Moment hierarchy for the spin-1/2 Heisenberg model on a five-coordinated tetragonal net, J = (1, 1, 1)

Spins 1/2 sit on an infinite five-coordinated tetragonal net. Its 3D cell has eight sites (A1 to A8), and A4(0,0,−1) is A4 shifted by (0,0,−1) cells. Each cell's 20 bonds form three symmetry classes:
class 1, J₁ = 1: A1–A2, A1–A4(0,0,−1), A2–A6(0,−1,1), A3–A5(0,0,−1), A3–A7, A4–A6(0,−1,0), A5–A8, A7–A8(0,0,1) (making chains)
class 2, J₂ = 1: A1–A3, A1–A8(1,0,0), A2–A5(1,0,0), A2–A7(1,−1,0), A3–A6, A4–A5, A4–A7(0,−1,0), A6–A8(1,0,0) (making squares)
class 3, J₃ = 1: A1–A6(0,−1,0), A2–A4, A3–A8, A5–A7 (making dimers)
H = Σ J Sᵢ·Sⱼ counts each bond once, with ħ = 1. Bound the ground-state energy per site, e.

Bounds and proved ranges are rounded outwards (lower ends down, upper ends up), and a tiny safety margin can shift even round values. Gaps and percentages come from the printed numbers.

Let c₁, c₂, c₃ be the means of ⟨S·S⟩ over each class. Then e = c₁ + c₂ + 0.5 c₃. Squares give a first bound. Their four-spin terms cancel by S×S = iS, and an unbonded pair is given its extreme S·S.
Let S be A1's spin, and L₁ the sum over A2, A4(0,0,−1), L₂ the sum over A3, A8(1,0,0) and L₃ the spin of A6(0,−1,0). For U = −3.5 S − 0.5 L₁ − 0.5 L₂ − 0.5 L₃ + iS×(L₁ + L₂ + L₃) and V = 1.8 + S·(L₁ + L₂ + L₃),
  0 ≤ U†·U + V² = 12.4275 + 12.1 S·L₁ + 12.1 S·L₂ + 12.1 S·L₃ + L₁² + 2L₁·L₂ + 2L₁·L₃ + L₂² + 2L₂·L₃ + L₃².
On average S·L₁ = 2c₁, S·L₂ = 2c₂, S·L₃ = c₃, L₁² ≤ 2, L₁·L₂ ≤ 1, L₁·L₃ ≤ 0.5, L₂² ≤ 2, L₂·L₃ ≤ 0.5 and L₃² = 0.75, so 24.2 c₁ + 24.2 c₂ + 12.1 c₃ ≥ −21.1775.
Multiplying by 0.04132 gives e ≥ −0.87506 + R, with the remainder R = 0.00006 c₁ + 0.00006 c₂ + 0.00003 c₃ (rounded away from zero). Since c₁ ≥ −3/4, c₂ ≥ −3/4 and c₃ ≥ −3/4, R ≥ −0.00012. So e ≥ −0.8752.

Any state bounds e from above. These repeat a unit along the given cell vectors, perhaps with commuting or disjoint gates on top, so that interval arithmetic can evaluate them on the infinite lattice.
optimized unit | repeated by | e ≤
16 unentangled spins | (1,0,1) (1,0,−1) (0,1,1) | −0.625 + 10⁻⁶
16 spins with 40 commuting gates exp(−iθSᶻSᶻ), one a bond, in local axes | (1,0,1) (1,0,−1) (0,1,1) | −0.7617
one 16-site cluster | (1,0,1) (1,0,−1) (0,1,1) | −0.7176
one 16-site cluster joined by four 4-site gates | (1,0,1) (1,0,−1) (0,1,1) | −0.7607

The matrix ⟨P†Q⟩ over any list of operators is positive semidefinite in every state. A ground state averaged over symmetries keeps its energy, so entries can be equated under translations and 16 point operations, and many vanish or coincide by spin symmetries and time reversal. Optimizing over the remaining entries, or moments, is a semidefinite program, whose dual certificate is verified in interval arithmetic. The list is centred on A1, with 1 included, and reach is the sum of an operator's sites' distances from the centre, in bonds. For example, with A1, A2, A3 as sites 0 to 2, the matrix's real part, summed over components, includes
P \ Q | S₀ | S₁ | S₂ | iS₀×S₁ | iS₀×S₂
S₀ | 3/4 | c₁ | c₂ | −c₁ | −c₂
S₁ | c₁ | 3/4 | ⟨S₁·S₂⟩ | c₁ | 0
S₂ | c₂ | ⟨S₁·S₂⟩ | 3/4 | 0 | c₂
iS₀×S₁ | −c₁ | c₁ | 0 | 3/8 − (1/2)c₁ | (1/2)⟨S₁·S₂⟩
iS₀×S₂ | −c₂ | 0 | c₂ | (1/2)⟨S₁·S₂⟩ | 3/8 − (1/2)c₂

rung | operators added (how many) | moments | e ≥ | relative gap to −0.7617 | uncertified c₁, c₂, c₃ | seconds
1 | Sᵢ to reach 1 (6) | 9 | −1.8751 | 146% | −0.75, −0.75, −0.75 | <0.1
2 | Sᵢ to reach 3 (55) | 119 | −1.8751 | 146% | −0.75, −0.75, −0.75 | <0.1
3 | Sᵢ·Sⱼ on bonds to reach 3 (25) | 202 | −1.2148 | 59% | −0.49, −0.49, −0.49 | <0.1
4 | Sᵢ×Sⱼ on bonds to reach 3 (25) | 361 | −0.8308 | 9.1% | −0.33, −0.33, −0.33 | 0.2
5 | rank-2 SᵢSⱼ on bonds to reach 3 (25) | 361 | −0.8308 | 9.1% | −0.33, −0.33, −0.33 | 0.2
6 | products of spins two steps apart to reach 2 (75) | 930 | −0.8135 | 6.8% | −0.33, −0.33, −0.33 | 0.7
7 | three-spin products to reach 2 (40) | 1146 | −0.8124 | 6.7% | −0.33, −0.33, −0.32 | 1
8 | Sᵢ to reach 4 (116); Sᵢ×Sⱼ on bonds to reach 5 (80); three-spin products to reach 3 (120) | 4427 | −0.8024 | 5.3% | −0.32, −0.32, −0.32 | 38
Rank 2 is the symmetric traceless part of the tensor product, and pairs two steps apart get all three products. Three-spin products live on connected triples, as Sᵢ(Sⱼ·Sₖ) and Sᵢ·(Sⱼ×Sₖ). The levels of a three-arm star require 2c₁ + c₃ ≥ −1.25, but rungs 1, 2 and 3 have −2.25, −2.25 and −1.47. Rung 4 has −0.99.

Starting from rung 7's −0.8124, each group of operators is either dropped or extended by one shell, and the extensions' gains were used to choose rung 8:
operators | e ≥ if dropped | next reach (how many) | moments | e ≥ if extended
Sᵢ | −0.8377 | 4 (116) | 2199 | −0.8093
Sᵢ·Sⱼ on bonds | −0.8133 | 5 (80) | 1784 | −0.8124
Sᵢ×Sⱼ on bonds | −0.8276 | 5 (80) | 2421 | −0.8092
rank-2 SᵢSⱼ on bonds | −0.8124 | 5 (80) | 3059 | −0.8124
products of spins two steps apart | −0.8272 | not run | – | –
three-spin products | −0.8135 | 3 (120) | 1737 | −0.8112
Dropping Sᵢ costs most, 0.0253 or 50% of that rung's gap. Adding Sᵢ·Sⱼ on bonds gained 0.6603 at first, but only 0.0009 of that is lost by dropping them now.

Rung 8 raises the −0.8752 worked out above to −0.8024, with a separate certificate that isn't printed. So −0.8024 ≤ e ≤ −0.7617, which is 0.1367 to 0.1774 below the unentangled state's −0.625. Quantum Monte Carlo on 768 sites at temperature 1/40 gives an uncertified −0.7798 ± 0.0001, 56% of the way from the lower bound to the upper. Minimizing and maximizing a mean under rung 7 and e ≤ −0.7617 bounds it too.
symmetry-averaged mean | rung 8, uncertified | best trial state | proved range
c₁ | −0.321 | −0.305 | −0.415 to −0.196
c₂ | −0.321 | −0.305 | −0.422 to −0.192
c₃ | −0.322 | −0.305 | −0.500 to −0.127
S·S on A1–A4 (2 steps) | 0.212 | not run | ≥ 0.076
S·S on A1–A6 (2 steps) | 0.211 | not run | ≥ 0.045
S·S on A1–A5 (3 steps) | −0.204 | not run | −0.342 to −0.008
S·S on A1–A1(0,0,1) (3 steps) | −0.197 | not run | not run
S·S on A1–A2(−1,0,0) (4 steps) | 0.193 | not run | not run

At other values of J₃, rung 7 and a state with commuting gates, its repeating unit and angles chosen afresh for each row, give these bounds, beside the rung's uncertified means:
J₃ | e ≥ | e ≤ | relative gap | c₁ | c₂ | c₃ | S·S on A1–A4
0.25 | −0.7155 | −0.6645 | 7.7% | −0.34 | −0.35 | −0.18 | 0.16
0.5 | −0.7418 | −0.6931 | 7.0% | −0.34 | −0.34 | −0.24 | 0.19
0.75 | −0.7744 | −0.7255 | 6.7% | −0.33 | −0.34 | −0.28 | 0.21
1.25 | −0.8555 | −0.8017 | 6.7% | −0.32 | −0.31 | −0.36 | 0.22
1.5 | −0.9035 | −0.8456 | 6.8% | −0.30 | −0.30 | −0.40 | 0.22
2 | −1.0129 | −0.9454 | 7.1% | −0.28 | −0.27 | −0.47 | 0.21